Limits on short-range order in an alloy on the stretched triangular lattice

The infinite stretched triangular lattice consists of the integer points (x, y) with x + y even, with metric R² = x² + 5y². A fraction θ of the sites hold solute atoms (n = 1), and the rest host atoms (n = 0). Each symmetry class of pairs has a mean P = ⟨nᵢnⱼ⟩ and a Warren–Cowley parameter α = (P − θ²)/(θ − θ²).

class | R² | example | pairs per site
1 | 4 | (0,0) to (2,0) | 1
2 | 6 | (0,0) to (1,1) | 2
4 | 16 | (0,0) to (4,0) | 1
5 | 20 | (0,0) to (0,2) | 1

Bound α₅ from both sides, over all arrangements with (θ, α₁, α₂, α₄) = (1/3, −0.25, 0, 0.75), (1/2, −0.15, 0.05, 0), (1/2, −0.5, −0.15, 0.3) or (2/5, 0.1, −0.25, −0.1).

An inequality that holds in every state of a small cluster can be averaged over all the cluster's symmetry images. That makes it a linear constraint on the moments (θ, P₁, P₂, P₄, P₅) in any configuration, periodic or not. Below, a, b, c, … are the values on a cluster's sites, in order, and brackets give the classes of their pairs. Coexisting domains of periodic structures attain any weighted mean of their moments.

For (1/3, −0.25, 0, 0.75), P = (1 + 2α)/9.
Trivially P₁ ≥ 0, so α₁ ≥ −1/2. Let I be solute atoms only where x − y ≡ 0 mod 3 (3-site cell), with moments (1/3, 0, 1/6, 0, 0). Pure I attains it.
On the pair a (0,0), b (2,0) [in class 1], L₁ = ⟨b(1−a)⟩ = θ − P₁ ≥ 0.
P₁ = θ − L₁ ≤ 1/3, so α₁ ≤ 1. Let II be the pure host, with moments (0, 0, 0, 0, 0). Let III be the pure solute, with moments (1, 1, 1, 1, 1). The mixture (2/3) II + (1/3) III attains it.

Now fix α₁ = −0.25, so that P₁ = 1/18.
Trivially P₂ ≥ 0, so α₂ ≥ −1/2. Let IV be solute atoms only where x + 2y ≡ 0, 2 mod 7 (7-site cell), with moments (2/7, 1/7, 0, 0, 0). Let V be solute atoms only where x ≡ 0 mod 3 (3-site cell), with moments (1/3, 0, 0, 0, 1/3). Let VI be solute atoms only where x ≡ 0 mod 2 (2-site cell), with moments (1/2, 1/2, 0, 1/2, 1/2). The mixture (7/36) IV + (3/4) V + (1/18) VI attains it.
On the triangle a (0,0), b (2,0), c (1,1) [ab in class 1; ac, bc in 2], the integer N = a+b−c has ⟨N⟩ = θ and ⟨N²⟩ = 3θ + 2P₁ − 4P₂, so N(N−1) ≥ 0 gives L₂ = θ + P₁ − 2P₂ ≥ 0.
P₂ = (θ + P₁ − L₂)/2 ≤ 7/36, so α₂ ≤ 3/8. Let VII be solute atoms only where x − y ≡ 0 mod 4 (2-site cell), with moments (1/2, 0, 1/4, 1/2, 0). The mixture (7/18) II + (5/9) VII + (1/18) III attains it.

Now fix α₂ = 0, so that P₁ = 1/18 and P₂ = 1/9.
Trivially P₄ ≥ 0, so α₄ ≥ −1/2. Let VIII be solute atoms only where x + 2y ≡ 0, 1, 2, 3 mod 8 (8-site cell), with moments (1/2, 1/4, 1/4, 0, 0). The mixture (1/9) II + (1/3) V + (1/3) I + (2/9) VIII attains it.
On (0,0), (4,0) [in class 4], L₃ = ⟨b(1−a)⟩ = θ − P₄ ≥ 0.
P₄ = θ − L₃ ≤ 1/3, so α₄ ≤ 1. Let IX be solute atoms only at (0,0), with periods (4,0), (2,2) (4-site cell), with moments (1/4, 0, 0, 1/4, 0). The mixture (2/9) II + (2/9) IX + (4/9) VII + (1/9) VI attains it.

Now fix α₄ = 0.75, so that P₁ = 1/18, P₂ = 1/9 and P₄ = 5/18.
Trivially P₅ ≥ 0, so α₅ ≥ −1/2. Let X be solute atoms only where y ≡ 0, 1 mod 4 (4-site cell), with moments (1/2, 1/2, 1/4, 1/2, 0). The mixture (1/9) II + (4/9) IX + (5/18) VII + (1/9) VIII + (1/18) X attains it.
On (0,0), (0,2) [in class 5], L₄ = ⟨b(1−a)⟩ = θ − P₅ ≥ 0.
P₅ = θ − L₄ ≤ 1/3, so α₅ ≤ 1. Let XI be solute atoms only where x ≡ 0, 1 mod 4 (4-site cell), with moments (1/2, 0, 1/4, 1/2, 1/2). The mixture (5/18) II + (1/6) V + (4/9) XI + (1/9) VI attains it. These bounds on α₅ span 100% of a lone pair's range, −1/2 to 1.

For (1/2, −0.15, 0.05, 0), P = (1 + α)/4, so P₁ = 17/80, P₂ = 21/80 and P₄ = 1/4.
On (0,0), (1,1), (0,2) [ab, bc in 2; ac in 5], (a−b+c)(a−b+c−1) ≥ 0 gives L₅ = θ − 2P₂ + P₅ ≥ 0.
P₅ = 2P₂ + L₅ − θ ≥ 1/40, so α₅ ≥ −9/10. The mixture (1/40) II + (13/40) VII + (1/2) VIII + (1/8) X + (1/40) III attains it.
P₅ = θ − L₄ ≤ 1/2, so α₅ ≤ 1. Let XII be solute atoms only where x ≡ 0, 1 mod 6 (6-site cell), with moments (1/3, 0, 1/6, 0, 1/3). Let XIII be solute atoms only where x ≡ 0, 2 mod 5 (5-site cell), with moments (2/5, 1/5, 0, 0, 2/5). Let XIV be host atoms only where x ≡ 0 mod 3 (3-site cell), with moments (2/3, 1/3, 1/3, 1/3, 2/3). The mixture (27/80) XII + (1/4) XIII + (7/40) XI + (9/80) XIV + (1/8) III attains it. These bounds on α₅ span 95% of a lone pair's range, −1 to 1.

For (1/2, −0.5, −0.15, 0.3), P = (1 + α)/4, so P₁ = 1/8, P₂ = 17/80 and P₄ = 13/40.
On the sites of L₅, (a+b+c−1)(a+b+c−2) ≥ 0 gives L₆ = 1 − 3θ + 2P₂ + P₅ ≥ 0.
P₅ = 3θ + L₆ − 1 − 2P₂ ≥ 3/40, so α₅ ≥ −7/10. Let XV be solute atoms only where 3x − y ≡ 0, 2 mod 8 (4-site cell), with moments (1/2, 1/4, 1/8, 0, 1/4). The mixture (23/40) VII + (3/20) XV + (1/5) VIII + (3/40) VI attains it.
P₅ = θ − L₄ ≤ 1/2, so α₅ ≤ 1. Let XVI be solute atoms only where x ≡ 0, 1, 2, 3 mod 8 (8-site cell), with moments (1/2, 1/4, 3/8, 0, 1/2). The mixture (11/40) XIII + (27/50) XI + (3/50) XVI + (21/200) XIV + (1/50) III attains it. These bounds on α₅ span 85% of a lone pair's range, −1 to 1.

For (2/5, 0.1, −0.25, −0.1), P = (4 + 6α)/25, so P₁ = 23/125, P₂ = 1/10 and P₄ = 17/125.
On the rhombus a (1,−1), b (0,0), c (2,0), d (1,1) [bc in 1; ab, ac, bd, cd in 2; ad in 5], N = a+b+c+d has ⟨N⟩ = 4θ and ⟨N²⟩ = 4θ + 2P₁ + 8P₂ + 2P₅, so (N−1)(N−2) ≥ 0 gives L₇ = 1 − 4θ + P₁ + 4P₂ + P₅ ≥ 0.
P₅ = 4θ + L₇ − 1 − P₁ − 4P₂ ≥ 2/125, so α₅ ≥ −3/5. Let XVII be solute atoms only where y ≡ 0 mod 3 (3-site cell), with moments (1/3, 1/3, 0, 1/3, 0). Let XVIII be solute atoms only where x + 2y ≡ 0, 1, 2 mod 7 (7-site cell), with moments (3/7, 1/7, 1/7, 0, 0). The mixture (14/125) IV + (32/125) XVII + (7/15) XVIII + (38/375) VII + (8/125) XV attains it.
P₅ = θ − L₄ ≤ 2/5, so α₅ ≤ 1. The mixture (31/250) II + (16/25) XIII + (21/125) XI + (2/125) XVI + (13/250) III attains it. These bounds on α₅ span 96% of a lone pair's range, −2/3 to 1.

The searches whose results were kept took under 0.01 s, with candidate clusters and inequalities already listed.